The form factor and mean inverse square radius of an exciton in Haken's polaron potential, for l = 1

One particle moves in the 3D continuum with H = −½∇² + V, where V = −1/r − exp(−r/4)/(2r) − exp(−r/2)/(2r). Its lowest state with angular momentum l = 1 is ψ, with energy E₀. Enclose the form factor F = ⟨sin(qr)/(qr)⟩ at q = 1/2 and the mean inverse square radius ⟨1/r²⟩, using trial functions that are r exp(−κr) times a polynomial of n terms. Bounds are rounded outwards. Widths are taken from the printed bounds; other table entries, intermediate steps and diagnostics use unrounded values.

The bound τ is rounded up, except where it multiplies another number. The table's energies E and the margin after “within” are rounded up too.

The exponentials are at most 1, so V ≥ −2/r, and the second l = 1 level is at least that Coulomb problem's, β = −2/9.

Take the radial trial function φ = g = r exp(−r). Averages over the density g²r² are [rᵏ exp(−μr)] = (4/3)(k + 4)!/(2 + μ)^(k + 5). Hφ = hg, with h = 1/r − 1/2 − exp(−r/4)/(2r) − exp(−r/2)/(2r). So E = [h] = 1/2 − 1/2 − 1024/6561 − 64/625 ≈ −0.25847, and [h²] ≈ 0.0685000, which before rounding leaves the variance σ² ≈ 0.0016913. By Temple and Eckart, φ's angle to ψ has tan θ ≤ τ = σ/(β − E) = 0.041126/0.036252 ≈ 1.14.

Expanding ⟨ψ|A|φ⟩ about either state shows that their means differ by at most τ(Δ + Δ_ψ), where Δ and Δ_ψ are the standard deviations of A in φ and ψ. For A = sin(r/2)/(r/2), φ has ⟨A⟩ = 61440/83521 ≈ 0.7356 and ⟨A²⟩ = 218/375, so Δ = 0.2005. The gap limits ψ's spread: Aψ's excited part has the energy ½⟨A′²⟩, so Δ_ψ² ≤ ⟨A′²⟩/(2(β − E)) ≤ 0.9285², as |A′| ≤ 1/4. So ⟨A⟩ ≤ 0.7356 + 1.134×(0.2005 + 0.9285) < 2.017, and likewise ⟨A⟩ ≥ −0.546. Trivially, also ⟨A⟩ ≤ 1.

For A = 1/r², Hardy's inequality for l = 1 gives A ≤ 8T/9. For l = 1, the kinetic energy T obeys T/2 − 2/r ≥ −1, so T ≤ 2(H + 1). The error δ = φ − ψ cos θ has ‖δ‖² ≤ τ²/(1 + τ²) = 0.563 and, by Temple, ⟨δ|H − E₀|δ⟩ = E − E₀ ≤ σ²/(β − E) = 0.0467. So ⟨δ|T|δ⟩ ≤ 2(0.0467 + 0.563×0.7415) ≈ 0.93. In φ, ⟨A⟩ = 1/3 ≈ 0.3333, and since √⟨A⟩ is a norm, cos θ √⟨A⟩ in ψ is within 0.909 of 0.5774. That gives [0.00, 5.05].

Each row takes the round κ with the least τ, in a range set by a numerical estimate of ⟨r⟩, with round coefficients up to n = 2 and Ritz vectors beyond, all evaluated in exact rationals. The times leave out the search:
n | κ | ms | E | σ | τ | F in φ | in ψ | ⟨1/r²⟩ in φ | in ψ
1 | 1 | 0.7 | −0.258473 | 0.0411 | 1.14 | 0.7356 | [−0.55, 1.00] | 0.3333 | [0.00, 5.05]
2 | 1 | 1 | −0.261548 | 0.0249 | 0.633 | 0.7154 | [0.01, 1.00] | 0.3041 | [0.00, 1.98]
3 | 1 | 3 | −0.263639 | 0.00293 | 0.0709 | 0.6737 | [0.595, 0.753] | 0.2722 | [0.192, 0.368]
4 | 1 | 5 | −0.263650 | 0.00271 | 0.0655 | 0.6729 | [0.600, 0.746] | 0.2717 | [0.197, 0.360]
6 | 1 | 10 | −0.263652 | 0.000224 | 0.00541 | 0.6729 | [0.666, 0.679] | 0.2717 | [0.265, 0.279]
8 | 1 | 22 | −0.263652 | 2.41×10⁻⁵ | 0.000582 | 0.6729 | [0.6722, 0.6735] | 0.2717 | [0.2710, 0.2725]
12 | 1 | 31 | −0.263652 | 5.27×10⁻⁷ | 1.28×10⁻⁵ | 0.672851 | [0.672836, 0.672866] | 0.271747 | [0.271731, 0.271763]

The last intervals are 0.0045% and 0.012% of their middles wide. Finite differences (uncertified) give F = 0.6729 and ⟨1/r²⟩ = 0.2717, and the rest of the spectrum from −0.0837, so β keeps 23% of the gap. The worked φ's true tan θ is 0.14, against 1.2. For F, the true Δ_ψ is 0.244, against the last row's bound of 0.869.